A bulk donor with Rashba coupling, in a Zeeman field

In effective atomic units, H = ½p² + (σ_xp_y − σ_yp_x) − 0.2σ_z − 1/r, with Pauli matrices σ. Enclose E, the lowest level with J_z = L_z + σ_z/2 = 1/2 and even parity in z, in the 3D continuum.

Bounds, including intermediate ones, are rounded outwards (lower ones down, upper ones up), and each ε up to which W ≥ 0 is proved is rounded down. Gaps and percentages come from the printed numbers.

Without the attraction, H₀ has the lowest band ½p² − √(p_y² + p_x² + 0.2²). At its minimum the spin makes an angle with the field whose cosine is 0.2, and the energy is E₀ = −1²/2 − 0.2²/2 = −0.52.

Absorbing the coupling into a matrix gauge field costs at most (1 + 1)/2, so the diamagnetic inequality gives E ≥ −0.5 − 1 − 0.2 = −1.7. Giving 0.25p² to the attraction puts its lowest level in this sector, n = 1, at −0.5/0.5. Then the band of H₀ − 0.25p² starts at −1²/1 − 0.5·0.2²/2 = −1.01. Together, E ≥ −2.0100. From above, the trial function e^(−λr) with nℓ, m, spin = 1s, 0, ↑ has ⟨H⟩ = 0.5λ² − λ − 0.2, and λ = 1 gives E ≤ −0.7.

To prove E ≥ ε, show that H − ε has no negative eigenvalue. For a share t of the kinetic energy, write H − ε = [t(p² + λ²)/2 − 1/r] + W. The bracket is diagonal in the Sturmians, which are Coulomb functions with the common exponent λ and ⟨1/r⟩ = 1. Its entries are tλn − 1, with n = radial nodes + ℓ + 1, so only the first few are negative. If W ≥ 0, then W ≥ WP(PWP)⁻¹PW for any projector P (Aronszajn), and with P on a few Sturmians that leaves a finite matrix. For one function φ, with w = ⟨s, Wφ⟩ on each Sturmian s, the determinant changes sign, so that one negative eigenvalue is lifted, if ⟨φ, Wφ⟩ + Σw²/(tλn − 1) < 0. Sturmians left out of a table have w = 0.

Take t = 0.41, λ = 1.8 and ε = −1.53. Then the band of H₀ − 0.205p² starts at −1²/1.18 − 0.59·0.2²/2 ≥ −0.85926. That is at least ε + tλ²/2 = −0.8658, so W ≥ 0. For the single Sturmian φ with nℓ, m, spin = 1s, 0, ↑,
  Wφ = [1.062/r − 0.09 + (σ_xp_y − σ_yp_x) − 0.2σ_z]φ.
The table has each operator's element between s and φ at λ = 1. By scaling, w is their sum with the weights −0.09/1.8 = −0.05, 1 and −0.2/1.8 ≈ −0.11111, plus 1.062 for s = φ.
s (nℓ, m, spin) | overlap | σ_xp_y − σ_yp_x | σ_z | w | tλn − 1 | w²/(tλn − 1)
1s, 0, ↑ | 1 | 0 | 1 | 0.9009 | −0.262 | −3.098
2s, 0, ↑ | −√2/2 | 0 | −√2/2 | 0.1139 | 0.476 | 0.02725
2p, 1, ↓ | 0 | −1 | 0 | −1.000 | 0.476 | 2.101
The last column and ⟨φ, Wφ⟩ = 0.9009 add up to −0.069 < 0. That lifts the bracket's only negative entry, so E ≥ −1.53.

A mixture φ = Σ c·s does better, at t = 0.4, λ = 1.5 and ε = −1.323. Then the band of H₀ − 0.2p² starts at −1²/1.2 − 0.6·0.2²/2 = −317/375. That covers ε + tλ²/2 = −0.873. With ⟨X⟩ for ⟨s, Xφ⟩ at λ = 1.5,
  w = ⟨s, Wφ⟩ = 0.9·n·c + 0.198⟨1⟩ + ⟨σ_xp_y − σ_yp_x⟩ − 0.2⟨σ_z⟩.
s (nℓ, m, spin) | c | ⟨1⟩ | ⟨σ_xp_y − σ_yp_x⟩ | ⟨σ_z⟩ | w | tλn − 1 | w²/(tλn − 1)
1s, 0, ↑ | 15 | 10.00 | −6.000 | 10.00 | 7.480 | −0.4 | −139.9
2s, 0, ↑ | 0 | −6.255 | 0 | −6.255 | 0.01251 | 0.2 | 7.8e-4
2p, 1, ↓ | 6 | 8.0000 | −16.394 | −8.0000 | −2.410 | 0.2 | 29.04
3s, 0, ↑ | −1 | −2.0000 | 3.4641 | −2.0000 | 0.7681 | 0.8 | 0.74
3p, 1, ↓ | 0 | −4.000 | 0 | 4.000 | −1.592 | 0.8 | 3.168
3d, 0, ↑ | 1 | 2.000 | −4.899 | 2.000 | −2.203 | 0.8 | 6.067
4s, 0, ↑ | 0 | 1.155 | 0 | 1.155 | −0.002310 | 1.4 | 3.8e-6
4p, 1, ↓ | 0 | 0 | 2.084 | 0 | 2.084 | 1.4 | 3.102
4d, 0, ↑ | 0 | −0.8165 | 0 | −0.8165 | 0.001633 | 1.4 | 1.9e-6
4f, 1, ↓ | 0 | 0 | −1.897 | 0 | −1.897 | 1.4 | 2.570
Here Σ cw = 94.77 and the last column sums to −95.21. Their total is negative, so E ≥ −1.323.

Now P takes all Sturmians with n ≤ N. The upper bound is Rayleigh–Ritz's in the same shells, with its own λ, and both are checked in interval arithmetic.
N | functions | λ | t | lower | upper | gap/binding | seconds, given λ
1 | 1 | 1.8 | 0.41 | −1.53 | −0.70 | 1.1 | 0.009
2 | 3 | 1.6 | 0.39 | −1.342 | −1.209 | 0.17 | 0.009
3 | 6 | 1.6 | 0.378 | −1.302 | −1.271 | 0.040 | 0.01
5 | 15 | 1.6 | 0.37 | −1.29057 | −1.28966 | 0.0012 | 0.009
7 | 28 | 1.6 | 0.374 | −1.2902442 | −1.290223 | 2.8e-5 | 0.01
10 | 55 | 1.6 | 0.37 | −1.290237467 | −1.290237406 | 7.9e-8 | 0.01
The binding energy obeys 0.770237406 ≤ E₀ − E ≤ 0.770237467, and relative gaps use its lower end. The earlier lower bounds fall short of the best upper one by 53% (diamagnetic inequality), 93% (shared kinetic energy), 31% (one-function projection) and 4.3% (mixture).

Perturbation theory from −1/2 adds −0.2 at first order, and −1 (ℓ = 1) at second order. Its total, −1.700, is below the best lower bound by 53% of the binding energy.

Keeping only the lowest angular momenta, at N = 7 and the same λ, with t searched afresh:
max ℓ | its weight in ψ at N = 10 (uncertified) | lower | upper
0 | 0.6634 | −1.53 | −0.69
1 | 0.2871 | −1.332 | −1.233
2 | 0.0410 | −1.2989 | −1.278
3 | 0.0072 | −1.2914 | −1.2886
4 | 0.0011 | −1.29045 | −1.28994

At N = 7 and λ = 1.6, a small t leaves more Sturmians with tλn < 1, and a large t makes W ≥ 0 fail sooner:
t | 1/(tλ) | W ≥ 0 is proved up to ε = | lower
0.04 | 15.6 | −0.5913 | none found
0.09 | 6.94 | −0.6829 | −1.29114
0.2 | 3.13 | −0.8970 | −1.290291
0.374 | 1.67 | −1.2900 | −1.2902442
0.68 | 0.919 | −2.4393 | −2.44

The best Ritz function's moments (uncertified), with the first trial's in brackets, are ⟨1/r⟩ ≈ 1.25 (1.00), ⟨r⟩ ≈ 1.16 (1.50), ⟨σ_xp_y − σ_yp_x⟩ ≈ −1.17 (0) and ⟨σ_z⟩ ≈ 0.411 (1.00).

Other levels, bounded the same way:
sector | level | lower | upper | level − E ≥ | ≤
J_z = −1/2, even in z | 1 | −1.18965 | −1.18959 | 0.10058 | 0.10065
J_z = 3/2, even in z | 1 | −0.88442 | −0.88441 | 0.40581 | 0.40583
J_z = −3/2, even in z | 1 | −0.85727 | −0.85726 | 0.43296 | 0.43298

The sector's lowest level of H + gσ_z is concave in g, and its slope is the mean ⟨σ_z⟩. So the chords between lower bounds at ±g and E ≤ −1.290237406 enclose that mean.
g | lower at g | lower at −g | mean ≥ | ≤
0.06 | −1.266892853 | −1.316179019 | 0.389 | 0.433
0.006 | −1.287783839 | −1.292717070 | 0.4089 | 0.4133
0.0006 | −1.289990933 | −1.290484261 | 0.41078 | 0.41143